Random springs in a harmonic lattice of corner-sharing octahedra: the zero-point energy

Atoms of mass 1 on the infinite lattice of corner-sharing octahedra (the anion sites of a cubic perovskite) have one displacement x each. A site has 8 neighbours. A bond costs ½K(x_i − x_j)², with K = 1. Independently, with probability 2/3, each bond has its stiffness multiplied by 1/4.
Bound the quantum ground-state energy per atom, e, with ħ = 1.

Bounds and ranges, including those in percent, are rounded outwards (lower ends down, upper ends up). Gaps and other percentages come from the printed bounds.

Let ξ = 1 or 1/4 be the factor on a bond's stiffness, so that ξ_k = ⟨ξᵏ⟩ = 1/2, 3/8, 11/32, 43/128, 171/512. With D the force-constant matrix in mass-weighted coordinates, e = ½ tr √D per atom. This is 1.38419 to 1.38423 if every ξ = 1, and 0.69209 to 0.69212 if every ξ = 1/4. It is jointly concave in the ξ's and, as a trace norm, jointly convex in their square roots. By Jensen's inequality, the uniform crystal with ξ = 1/2 gives e ≤ 0.9788, and that with ξ = 4/9 = ⟨√ξ⟩² gives e ≥ 0.9227. The latter is also the energy of two pure domains, up to rounding.

At most μ₀ = 1 mode per atom can have ω > 0. The moments μ_k = tr Dᵏ per atom are sums over closed walks on the springs. Staying on one has the weight K(1/m_i + 1/m_j), and stepping to another at the same atom ±K/m. Using one bond j times brings a factor ξ_j:
μ₁ = 8ξ₁ = 4
μ₂ = 16ξ₂ + 56ξ₁² = 20
μ₃ = 32ξ₃ + 336ξ₁ξ₂ + 320ξ₁³ = 114
μ₄ = 64ξ₄ + 896ξ₁ξ₃ + 504ξ₂² + 4016ξ₁²ξ₂ + 1344ξ₁⁴ = 5655/8
μ₅ = 128ξ₅ + 2240ξ₁ξ₄ + 2800ξ₂ξ₃ + 13680ξ₁²ξ₃ + 15280ξ₁ξ₂² + 32640ξ₁³ξ₂ + 2720ξ₁⁵ = 74319/16

Now 2e sums ω over the modes, and μ_k sums ω²ᵏ. By Hölder's inequality, e ≤ ½√(μ₀μ₁) ≤ 1.0000 and e ≥ ½√(μ₁³/μ₂) ≥ 0.8944. Polynomials that are nonnegative for ω ≥ 0 and have no odd power beyond ω, summed over the modes, do better:
(ω − 1.5)²(ω − 2.5)²(ω² + 8ω + 19.75) = ω⁶ − 20.75ω⁴ + 238.1875ω² − 480ω + 277.734375 ≥ 0, so 960e ≤ 277.734375μ₀ + 238.1875μ₁ − 20.75μ₂ + μ₃, or e ≤ 0.9683.
ω(ω − 2)²(ω − 2.5)²(404ω³ + 3636ω² + 11821ω + 14580) = 404ω⁸ − 8682ω⁶ + 72845.25ω⁴ − 360575ω² + 364500ω ≥ 0, so 729000e ≥ 360575μ₁ − 72845.25μ₂ + 8682μ₃ − 404μ₄, or e ≥ 0.9459.

Such polynomials with n double roots need the moments up to μ_2n, and the best roots are Gauss nodes. The moments are exact, from an expansion in the fluctuations of ξ with the listed number of terms.
n | μ_2n/μ_(2n−1) | terms | e ≥ | e ≤ | gap/upper bound | seconds from n − 1 to n
2 | 6.20 | 411 | 0.9491 | 0.9683 | 2.0% | 0.004
3 | 6.86 | 6495 | 0.9590 | 0.9650 | 0.62% | 0.02
4 | 7.27 | 99195 | 0.96178 | 0.96422 | 0.25% | 0.3
5 | 7.56 | 1486207 | 0.96275 | 0.96397 | 0.13% | 6
In all, 0.96275 ≤ e ≤ 0.96397.

The random mixture lies 4.3% to 4.5% above two pure domains. At other probabilities, with n = 4:
probability | μ₁ | μ₂ | e ≥ | e ≤ | excess over domains
0.1 | 7.4 | 62.415 | 1.32742 | 1.32898 | 0.9% to 1.1%
0.25 | 6.5 | 49.21875 | 1.23969 | 1.24145 | 2.3% to 2.6%
0.5 | 5 | 30.375 | 1.07989 | 1.08206 | 4.0% to 4.3%
0.75 | 3.5 | 15.46875 | 0.89863 | 0.90115 | 3.8% to 4.2%
0.9 | 2.6 | 8.415 | 0.77741 | 0.77966 | 2.1% to 2.5%